Building the Kantorovich potential of four electrons on 10 sites of a triangular lattice

A finite lattice model has four electrons, at most two per site. Along two unit vectors at 60°, the sites are A (2,0), B (4,0), C (1,1), D (2,1), E (3,1), F (4,1), G (0,2), H (2,2), J (1,3), K (2,3):

    A   B
   C D E F
  G   H
     J K

The Coulomb pair energy 60/r is rounded to w = 60, 35, 30, 23, 20, 17, 17 at squared distances r² = 1, 3, 4, 7, 9, 12, 13. A pair on one site has w = 90. The mean occupations are ρ = A 0.3, B 0.2, C 0.35, D 0.8, E 0.65, F 0.2, G 0.15, H 0.8, J 0.3, K 0.25. A plan is a mixture of configurations (lists of occupied sites) with these means, and V is the least mean repulsion of any plan. No quantum state with these occupations has less.

The pair energies are
   A  B  C  D  E  F  G  H  J  K
A 90 30 60 60 35 23 30 30 23 20
B    90 23 35 60 60 17 30 20 23
C       90 60 30 20 60 35 30 23
D          90 60 30 35 60 35 30
E             90 60 23 60 30 35
F                90 17 35 23 30
G                   90 30 35 23
H                      90 60 60
J                         90 60
K                            90

Given any potential u on the sites, call a configuration's repulsion minus its sum of u its net energy. If c is the lowest of the 615 net energies, averaging gives V ≥ c + Σ u_i ρ_i. Start from the Fermi–Amaldi potential, 3/4 of Σ_j w_ij ρ_j, rounded: u = A 127, B 114, C 133, D 176, E 166, F 114, G 100, H 173, J 127, K 123. The lowest is CDEK, with c = 238 − 133 − 176 − 166 − 123 = −360, so V ≥ −360 + 601.2 = 241.2.

If every lowest configuration has at most k electrons in a set S, but ρ(S) > k, raising u on S by δ gains δ(ρ(S) − k), until a fuller configuration ties. Each step scans many sets for an S with a large gain. It lists the configurations that are lowest, then one that ties with them soonest and its present net energy. A site written twice counts double, and is raised by 2δ.
1. S = ABDFHJK has ρ = 2.85 but gets 2 from CDEK. ADFH has 4 there, at 238 − 127 − 176 − 114 − 173 = −352, so δ = 8/2 = 4. Now u = (131, 118, 133, 180, 166, 118, 100, 177, 131, 127), c = −368, V ≥ 244.6.
2. S = DEH has ρ = 2.25 but gets 2 from ADFH, BDGH, CDEK, CDFH, DFGH. DEGH has 3 there, at 268 − 180 − 166 − 100 − 177 = −355, so δ = 13. Now u = (131, 118, 133, 193, 179, 118, 100, 190, 131, 127), c = −394, V ≥ 247.85.
3. S = BEF has ρ = 1.05 but gets 1 from ADFH, BDGH, CDEK, CDFH, DEGH, DFGH. DEFJ has 2 there, at 238 − 193 − 179 − 118 − 131 = −383, so δ = 11. Now u = (131, 129, 133, 193, 190, 129, 100, 190, 131, 127), c = −405, V ≥ 248.4.
4. S = ABCDEHJ has ρ = 3.4 but gets at most 3 from ADFH, BDGH, CDEK, CDFH, DEFJ, DEGH, DFGH. AEHJ has 4 there, at 238 − 131 − 190 − 190 − 131 = −404, so δ = 1. Now u = (132, 130, 134, 194, 191, 129, 100, 191, 132, 127), c = −408, V ≥ 248.8.
5. S = HK has ρ = 1.05 but gets at most 1 from ADFH, AEHJ, BCEH, BDGH, CDEK, CDFH, CEEJ, DEFJ, DEGH. ABHH has 2 there, at 240 − 132 − 130 − 191 − 191 = −404, so δ = 4. Now u = (132, 130, 134, 194, 191, 129, 100, 195, 132, 131), c = −412, V ≥ 249.
6. S = BDEFJ has ρ = 2.15 but gets at most 2 from ABHH, ADFH, AEHJ, BCEH, BDGH, BDHK, CDEK, CDFH, DEGH. BDHJ has 3 there, at 240 − 130 − 194 − 195 − 132 = −411, so δ = 1. Now u = (132, 131, 134, 195, 192, 130, 100, 195, 133, 131), c = −414, V ≥ 249.15.
7. S = ABCDDEEFHHJK has ρ = 6.1 but gets at most 6 from ADFH, AEHJ, BCEH, BDGH, BDHJ, BDHK, CDEK, CDFH, DEGH. BDHH has 7 there, at 305 − 131 − 195 − 195 − 195 = −411, so δ = 3. Now u = (135, 134, 137, 201, 198, 133, 100, 201, 136, 134), c = −432, V ≥ 249.45.
8. S = BDEEFFHJK has ρ = 4.05 but gets 4 from ADFH, AEHJ, BCEH, BDHH, BDHJ, BDHK, CDEH, CDEK, CDFH, DEGH. DDFH has 5 there, at 305 − 201 − 201 − 133 − 201 = −431, so δ = 1. Now u = (135, 135, 137, 202, 200, 135, 100, 202, 137, 135), c = −436, V ≥ 249.5.

The lowest configurations can now be mixed into ρ, and such a plan attains the bound:
probability | configuration | repulsion | sum of u
0.25 | CDEK | 60 + 30 + 23 + 60 + 30 + 35 = 238 | 674
0.175 | AEHJ | 35 + 30 + 23 + 60 + 30 + 60 = 238 | 674
0.15 | DEGH | 60 + 35 + 60 + 23 + 60 + 30 = 268 | 704
0.125 | ADFH | 60 + 23 + 30 + 30 + 60 + 35 = 238 | 674
0.1 | BDHJ | 35 + 30 + 20 + 60 + 35 + 60 = 240 | 676
0.075 | BDHH | 35 + 30 + 30 + 60 + 60 + 90 = 305 | 741
0.05 | CDFH | 60 + 20 + 35 + 30 + 60 + 35 = 240 | 676
0.025 | BCEH | 23 + 60 + 30 + 30 + 35 + 60 = 238 | 674
0.025 | CDEH | 60 + 30 + 35 + 60 + 60 + 60 = 305 | 741
0.025 | DEFJ | 60 + 30 + 35 + 60 + 30 + 23 = 238 | 674
Hence V = 0.25·238 + 0.175·238 + 0.15·268 + 0.125·238 + 0.1·240 + 0.075·305 + 0.05·240 + 0.025·238 + 0.025·305 + 0.025·238 = 249.5, which is 150.89 below the mean field, ½Σ_ij w_ij ρ_i ρ_j = 400.39. Relative to that 150.89, the gap was 5.5% initially, 1.1% after step 2, 0.46% after step 4, 0.23% after step 6 and 0.033% after step 7.